Testing a local energy with a kink for a quadratic-plus-quartic potential on the line

(a) A particle on the line has H = −d²/dx² + V with V = x⁴/2 − x²/2 (ħ²/2m = 1). E₀ is its lowest energy. It is claimed that ξ = exp(|x|/2 − x²/2) has Hξ/ξ ≥ C = 3/4 for x ≠ 0, and hence that E₀ ≥ C. Check the argument and its conclusion.
(b) As in (a), with V = 4x⁴ − x²/2, ξ = exp(|x|/2 − 11x²/10) and C = 9/5.
(c) As in (a), with V = 9x⁴ − x²/2, ξ = exp(|x|/2 − 11x²/8) and C = 7/3.

Bounds are rounded outwards (lower ones down, upper ones up). Gaps and percentages come from the rounded numbers as printed.

(a) The ground state has no node, so work among even states. By symmetry all formulas are written for x > 0.

With W = −ξ′/ξ = x − 1/2 and U = V + W′ − W²,
  W′ = 1 and W² = x² − x + 1/4
  U = x⁴/2 − 3x²/2 + x + 3/4
  U − 3/4 = x⁴/2 − 3x²/2 + x = x(x − 1)²(x/2 + 1) ≥ 0
so the premise is right. But W jumps from 1/2 to −1/2 at the origin, which adds −δ(x) to U. The argument proves only H + δ(x) ≥ 3/4.

The state ψ = e^(−ax²/2) has ⟨xⁿ⁺²⟩/⟨xⁿ⟩ = (n + 1)/(2a), and kinetic energy a/2. So ⟨H⟩ = a/2 + 3/(8a²) − 1/(4a), which has a minimum near a = 1.00, and a = 1 gives E₀ ≤ 1/2 + 3/8 − 1/4 = 5/8 = 0.625. That is less than C, so the conclusion is false.

A valid lower bound. For real W(x), integrating ‖ψ′ + Wψ‖² by parts gives H = A†A + U, with A = d/dx + W and U = V + W′ − W² (W(0) = 0 leaves no boundary term). As A†A ≥ 0, E₀ ≥ inf U, and a number lies under U if the difference can be written with no negative term. With W = bx² + ax, U = (1/2 − b²)x⁴ − 2abx³ − (a² + 1/2)x² + 2bx + a, and inf U is largest near a = 0.477 and b = 0.328. For W = x²/3 + 7x/15,
  W′ = 2x/3 + 7/15 and W² = x⁴/9 + 14x³/45 + 49x²/225
  U = 7x⁴/18 − 14x³/45 − 323x²/450 + 2x/3 + 7/15
  U − 7/15 = 7x⁴/18 − 14x³/45 − 323x²/450 + 2x/3 = (7/18)x²(x − 1)² + (7/15)x(x − 83/70)² + 37x/3500 ≥ 0
so E₀ ≥ 7/15 > 0.466.

So 0.466 ≤ E₀ ≤ 0.625, a gap of 22% of the zero-point energy (0.719). Numerically (uncertified) E₀ ≈ 0.5939. On the same scale the lower bound misses it by 18%, and the upper by 4.3%. C = 0.75 lies above the numerical E₀ by 22% of that scale.

(b) With W = −ξ′/ξ = 11x/5 − 1/2 and U = V + W′ − W²,
  W′ = 11/5 and W² = 121x²/25 − 11x/5 + 1/4
  U = 4x⁴ − 267x²/50 + 11x/5 + 39/20
  U − 9/5 = 4x⁴ − 267x²/50 + 11x/5 + 3/20 = x(x − 7/10)²(4x + 28/5) + (27/50)(x − 68/135)² + 877/67500 ≥ 0
so the premise is right. But W jumps from 1/2 to −1/2 at the origin, which adds −δ(x) to U. The argument proves only H + δ(x) ≥ 9/5.

The state ψ = e^(−ax²/2) has ⟨xⁿ⁺²⟩/⟨xⁿ⟩ = (n + 1)/(2a), and kinetic energy a/2. So ⟨H⟩ = a/2 + 3/a² − 1/(4a), which has a minimum near a = 2.22, and a = 2 gives E₀ ≤ 1 + 3/4 − 1/8 = 13/8 = 1.625. That is less than C, so the conclusion is false.

A valid lower bound. With W = bx² + ax, U = (4 − b²)x⁴ − 2abx³ − (a² + 1/2)x² + 2bx + a, and inf U is largest near a = 1.37 and b = 0.754. For W = 5x²/8 + 11x/8,
  W′ = 5x/4 + 11/8 and W² = 25x⁴/64 + 55x³/32 + 121x²/64
  U = 231x⁴/64 − 55x³/32 − 153x²/64 + 5x/4 + 11/8
  U − 4/3 = (x − 2/3)²(231x²/64 + 99x/32 + 3/32) + 7x²/192 ≥ 0
so E₀ ≥ 4/3 > 1.333.

So 1.333 ≤ E₀ ≤ 1.625, a gap of 18% of the zero-point energy (1.58). Numerically (uncertified) E₀ ≈ 1.5670. On the same scale the lower bound misses it by 15%, and the upper by 3.7%. C = 1.8 lies above the numerical E₀ by 15% of that scale.

(c) With W = −ξ′/ξ = 11x/4 − 1/2 and U = V + W′ − W²,
  W′ = 11/4 and W² = 121x²/16 − 11x/4 + 1/4
  U = 9x⁴ − 129x²/16 + 11x/4 + 5/2
  U − 7/3 = 9x⁴ − 129x²/16 + 11x/4 + 1/6 = (x − 7/12)²(9x² + 21x/2 + 1/8) + (x − 65/192)² + 39/4096 ≥ 0
so the premise is right. But W jumps from 1/2 to −1/2 at the origin, which adds −δ(x) to U. The argument proves only H + δ(x) ≥ 7/3.

The state ψ = e^(−ax²/2) has ⟨xⁿ⁺²⟩/⟨xⁿ⟩ = (n + 1)/(2a), and kinetic energy a/2. So ⟨H⟩ = a/2 + 27/(4a²) − 1/(4a), which has a minimum near a = 2.94, and a = 3 gives E₀ ≤ 3/2 + 3/4 − 1/12 = 13/6 < 2.17. That is less than C, so the conclusion is false.

A valid lower bound. With W = bx² + ax, U = (9 − b²)x⁴ − 2abx³ − (a² + 1/2)x² + 2bx + a, and inf U is largest near a = 1.87 and b = 1.10. For W = 4x²/3 + 11x/6,
  W′ = 8x/3 + 11/6 and W² = 16x⁴/9 + 44x³/9 + 121x²/36
  U = 65x⁴/9 − 44x³/9 − 139x²/36 + 8x/3 + 11/6
  U − 11/6 = 65x⁴/9 − 44x³/9 − 139x²/36 + 8x/3 = (65/9)x²(x − 2/3)² + (128/27)x(x − 3/4)² + 13x²/324 ≥ 0
so E₀ ≥ 11/6 > 1.83.

So 1.83 ≤ E₀ ≤ 2.17, a gap of 16% of the zero-point energy (2.12). Numerically (uncertified) E₀ ≈ 2.118. On the same scale the lower bound misses it by 14%, and the upper by 2.5%. C ≈ 2.333 lies above the numerical E₀ by 10% of that scale.